Consistent marginals for the spin-½ XXZ comb

Each cell n ∈ ℤ has spins aₙ and bₙ of length ½ (ħ = 1), and

H = Σₙ [aˣₙaˣₙ₊₁ + aʸₙaʸₙ₊₁ + 0.5 (aᶻₙaᶻₙ₊₁ + aᶻₙbᶻₙ) + aˣₙbˣₙ + aʸₙbʸₙ].

Bound the ground-state energy per cell, e, by requiring a cluster's density matrix to look translation invariant.

Gaps and percentages come from the printed, rounded numbers, unless stated otherwise.

On the consecutive sites a₁, b₁, a₂, b₂, a₃ (written a₁…a₃), sharing each term equally among its copies gives

K = (1/2) (aˣ₁aˣ₂ + aʸ₁aʸ₂ + aˣ₂aˣ₃ + aʸ₂aʸ₃ + aˣ₁bˣ₁ + aʸ₁bʸ₁ + aˣ₂bˣ₂ + aʸ₂bʸ₂) + (1/4) (aᶻ₁aᶻ₂ + aᶻ₂aᶻ₃ + aᶻ₁bᶻ₁ + aᶻ₂bᶻ₂),

whose translates add up to H. The sectors of K begin at −0.78385 for total Sᶻ = ±½ (10 states), −0.490 for ±3/2 (5) and 0.25 for ±5/2 (1). So e ≥ −0.7839 (bounds are verified and rounded outwards). Averaged over translations, the true state has the same reduced density matrix (marginal) on a₁b₁a₂ and a₂b₂a₃, and minimizing ⟨K⟩ under that condition raises the bound to −0.7501. To see what matters, each row below requires one more operator to have the same mean on all its copies in the cluster. Each was picked for its gain and simplicity, from up to 13 tried at that step.

operator | copies' means in the previous optimal density matrix | e ≥ | part of the full gain so far | lost if only this row is dropped (from unrounded values)
aˣₙbˣₙ + aʸₙbʸₙ | −0.46, −0.33 | −0.7552 | 85% | 25%
bˣₙaˣₙ₊₁ + bʸₙaʸₙ₊₁ | 0.165, 0.229 | −0.7510 | 97% | 13%
aᶻₙbᶻₙ | −0.166, −0.173 | −0.7505 | 99% | 1%

The multipliers of these conditions add terms that cancel between translates. Rounded, they give the certificate

K′ = 0.5 (aˣ₁aˣ₂ + aʸ₁aʸ₂) + 0.5 (aˣ₂aˣ₃ + aʸ₂aʸ₃) + 0.25 aᶻ₁aᶻ₂ + 0.25 aᶻ₂aᶻ₃ + aˣ₂bˣ₂ + aʸ₂bʸ₂ + 0.3 aᶻ₁bᶻ₁ + 0.2 aᶻ₂bᶻ₂ − 0.1 (bˣ₁aˣ₂ + bʸ₁aʸ₂) + 0.1 (bˣ₂aˣ₃ + bʸ₂aʸ₃).

The sectors of K′ begin at −0.7510 for total Sᶻ = ±½, −0.606 for ±3/2 and 0.25 for ±5/2. So e ≥ −0.7510. The last row's −0.7505 uses the multipliers before rounding, and the full −0.7501 uses all the conditions, in separate certificates.

On b₁…a₄, equal shares give −0.7839, and equal marginals on b₁…a₃ and b₂…a₄ give −0.7463.

operator | copies' means in the previous optimal density matrix | e ≥ | part of the full gain so far | lost if only this row is dropped (from unrounded values)
aˣₙbˣₙ + aʸₙbʸₙ | −0.46, −0.33 | −0.7552 | 76% | 3%
bˣₙaˣₙ₊₁ + bʸₙaʸₙ₊₁ | 0.00, 0.17, 0.23 | −0.7510 | 88% | 13%
bᶻₙaᶻₙ₊₁ | −0.027, 0.018, 0.021 | −0.74891 | 93% | 10%
aᶻₙaᶻₙ₊₁ | −0.049, −0.059 | −0.7476 | 97% | 6%
aˣₙaˣₙ₊₁ + aʸₙaʸₙ₊₁ | −0.228, −0.218 | −0.7463 | 100% | 4%

Rounded, the multipliers of these conditions give

K″ = 0.2 (aˣ₂aˣ₃ + aʸ₂aʸ₃) + 0.8 (aˣ₃aˣ₄ + aʸ₃aʸ₄) + 0.6 aᶻ₂aᶻ₃ − 0.1 aᶻ₃aᶻ₄ + 0.2 (aˣ₂bˣ₂ + aʸ₂bʸ₂) + 0.8 (aˣ₃bˣ₃ + aʸ₃bʸ₃) + 0.25 aᶻ₂bᶻ₂ + 0.25 aᶻ₃bᶻ₃ − 0.2 (bˣ₁aˣ₂ + bʸ₁aʸ₂) − 0.3 (bˣ₂aˣ₃ + bʸ₂aʸ₃) + 0.5 (bˣ₃aˣ₄ + bʸ₃aʸ₄) − 0.3 bᶻ₁aᶻ₂ + 0.2 bᶻ₂aᶻ₃ + 0.1 bᶻ₃aᶻ₄.

The sectors of K″ begin at −0.74775 for total Sᶻ = 0, −0.745 for ±1, −0.607 for ±2 and 0.25 for ±3. So e ≥ −0.7478. The last row's −0.7463 uses the multipliers before rounding, in a separate certificate.

Matrix-product states of bond dimension χ give e ≤ −0.692 (χ = 2), −0.7237 (χ = 4), −0.7265 (χ = 8) and −0.72659 (χ = 16 to 32). The best product state found has −0.50000, so the correlation energy is about 0.22659. The table's three lower bounds impose no condition, equal means for the terms of H, and equal marginals. The gap from the third to −0.72659 is given relative to the correlation energy.

best cluster tried of each length | states | no condition | terms of H | marginals | gap | time
a₁b₁a₂ | 8 | −0.844 | −0.844 | −0.844 | 52% | 0.4 s
a₁…b₂ | 16 | −0.844 | −0.844 | −0.844 | 52% | 0.04 s
a₁…a₃ | 32 | −0.7839 | −0.754 | −0.7501 | 10% | 0.05 s
b₁…a₄ | 64 | −0.7839 | −0.754 | −0.7463 | 8.7% | 0.06 s
a₁…a₄ | 128 | −0.766 | −0.740 | −0.7352 | 3.8% | 0.1 s
a₁…b₄ | 256 | −0.762 | −0.739 | −0.7352 | 3.8% | 0.3 s
a₁…a₅ | 512 | −0.756 | −0.7329 | −0.73021 | 1.6% | 3 s

Hence −0.73021 ≤ e ≤ −0.72659. The lower bound comes from the marginals on a₁…a₅, by a separate certificate that is not printed. On a₁…a₅, operators outside H close 43% of the gap left at −0.7329.

uncertified mean | optimum on 5 spins | on 9 | trial state
aˣₙaˣₙ₊₁ + aʸₙaʸₙ₊₁ | −0.222 | −0.189 | −0.177
aᶻₙaᶻₙ₊₁ | −0.065 | −0.053 | −0.053
aˣₙbˣₙ + aʸₙbʸₙ | −0.407 | −0.422 | −0.428
aᶻₙbᶻₙ | −0.176 | −0.185 | −0.192
bˣₙaˣₙ₊₁ + bʸₙaʸₙ₊₁ | 0.187 | 0.161 | 0.149

The optimum has entropy 1.00 bits on a₁…a₃ but 1.37 on a₁b₁a₂, a drop that no translation-invariant state can have. On a₁…a₅ the drop is 0.43 bits.

With coefficient g on O = aᶻₙaᶻₙ₊₁ + aᶻₙbᶻₙ, equal marginals within a₁…b₄ and freshly optimized trial states with χ ≤ 16 give:

g | e ≥ | e ≤ | product state | gap | ⟨O⟩ at the optimum | in the trial state
0.25 | −0.679 | −0.668 | −0.500 | 6.5% | −0.213 | −0.221
0.5 | −0.7352 | −0.72659 | −0.50000 | 3.8% | −0.238 | −0.244
0.75 | −0.7979 | −0.7904 | −0.5000 | 2.6% | −0.263 | −0.266
1 | −0.8668 | −0.8594 | −0.5000 | 2.1% | −0.289 | −0.286
1.5 | −1.025 | −1.013 | −0.750 | 4.6% | −0.343 | −0.329